Bound states of a waveguide link with two leads

· · · A · · · ·
← B · C · D · ·
· E F G H I J ·
K L · M · · N O
· P · · · · Q ·
← R · · · · · ·

The lettered columns are 1, 2, 3, 2, 1, 3, 3 and 3 wide, and the rows, from the top, 3, 2, 2, 3, 2 and 3 high. Each arrow continues its row or column to infinity. With hard walls, bound the eigenvalues λₙ of −∇² below the continuum.

Bounds are rounded outwards (lower ones down, upper ones up). Gaps and binding energies come from the printed numbers.

The leads are 2 and 3 wide, so the continuum's edge is π²/9 = 1.096623. Hersch's method gives each shared border its own number p, and adds p∫ψ² over that border to the energy on one side and −p∫ψ² on the other, which changes nothing in total. Each piece then separates into intervals with these Robin coefficients at their ends (∞ at walls), and λ₁ is at least the lowest piece's level. The table gives each interval's two coefficients and its ground state, with rounded constants and coordinates measured within the piece, and adds up the exact levels, each rounded down.

piece | x ends: ground state | y ends: ground state | level ≥
A | (∞, ∞): sin(πx/2) | (−1.2, ∞): sinh(1.20(3−y)) | 2.467 − 1.436 = 1.031
B | (1.29, ∞): sin(1.20(2−x)) | (−0.8, ∞): sinh(0.713(2−y)) | 1.432 − 0.508 = 0.924
C | (∞, ∞): sin(πx/2) | (−1.2, 1.2): exp(−1.2y) | 2.467 − 1.440 = 1.027
D | (∞, ∞): sin(πx/3) | (−0.6, ∞): sinh(0.395(2−y)) | 1.096 − 0.157 = 0.939
E | (∞, −0.3): sin(0.526x) | (0.7, 0.8): cos(0.771y − 0.74) | 0.277 + 0.593 = 0.870
F | (0.3, −1.2): cosh(1.20x + 0.26) | (∞, ∞): sin(πy/2) | −1.443 + 2.467 = 1.024
G | (1.2, −0.4): sinh(0.229x + 0.19) | (1.2, 1.2): cos(0.918y − 0.92) | −0.053 + 0.842 = 0.789
H | (0.4, −1.1): cosh(1.20x + 0.35) | (∞, ∞): sin(πy/2) | −1.450 + 2.467 = 1.017
I | (1.1, −0.5): sinh(0.478x + 0.47) | (∞, 0.6): sin(1.05y) | −0.229 + 1.093 = 0.864
J | (0.5, ∞): sin(0.725(3−x)) | (−0.3, ∞): sin(0.526(2−y)) | 0.525 + 0.277 = 0.802
K | (∞, −1.1): sinh(0.553x) | (∞, ∞): sin(πy/3) | −0.307 + 1.096 = 0.789
L | (1.1, ∞): sin(1.16(2−x)) | (1.2, −0.7): sinh(0.694y + 0.66) | 1.354 − 0.482 = 0.872
M | (∞, ∞): sin(πx/2) | (∞, −1.2): sinh(1.20y) | 2.467 − 1.436 = 1.031
N | (∞, 0.6): sin(0.749x) | (0.6, 0.3): cos(0.483y − 0.89) | 0.560 + 0.233 = 0.793
O | (−0.6, ∞): sinh(0.560(3−x)) | (∞, ∞): sin(πy/3) | −0.314 + 1.096 = 0.782
P | (∞, ∞): sin(πx/2) | (0.5, −1.2): cosh(1.21y + 0.44) | 2.467 − 1.460 = 1.007
Q | (∞, ∞): sin(πx/3) | (∞, −0.6): sinh(0.395y) | 1.096 − 0.157 = 0.939
R | (0.54, ∞): sin(1.03(2−x)) | (∞, −0.5): sinh(0.429y) | 1.055 − 0.185 = 0.870

The lead at R, with p = −0.54, has π²/9 − 0.54² ≥ 0.805 and the lead at B, with p = −1.29, has π²/4 − 1.29² ≥ 0.803. So λ₁ ≥ 0.782.

Cutting off a lead 1.5 widths down with a Robin wall of coefficient κ leaves a tail that costs at least its threshold minus κ². So λₙ is at least the smaller of that and the cut region's n-th level, which finite elements bound by Lehmann–Goerisch. The same functions, with tails that decay at the rate κ, give upper bounds. Binding is the edge minus the upper bound.

n | widest lead's κ | lower | upper | binding/edge | gap/binding
1 | 0.4214 | 0.918932 | 0.918952 | 16.2% | 0.011%

Neumann cuts at the arrows' tails (Robin ones in narrower leads) leave level 2 at or above 1.400, so exactly one level lies below the edge. The maps give the trial probabilities in percent (uncertified).

n = 1, with under 1% in the leads:
 ·  ·  · <1  ·  ·  ·  ·
 · <1  · <1  · <1  ·  ·
 · <1 <1 <1 <1  1  9  ·
<1 <1  · <1  ·  · 69 15
 · <1  ·  ·  ·  ·  6  ·
 · <1  ·  ·  ·  ·  ·  ·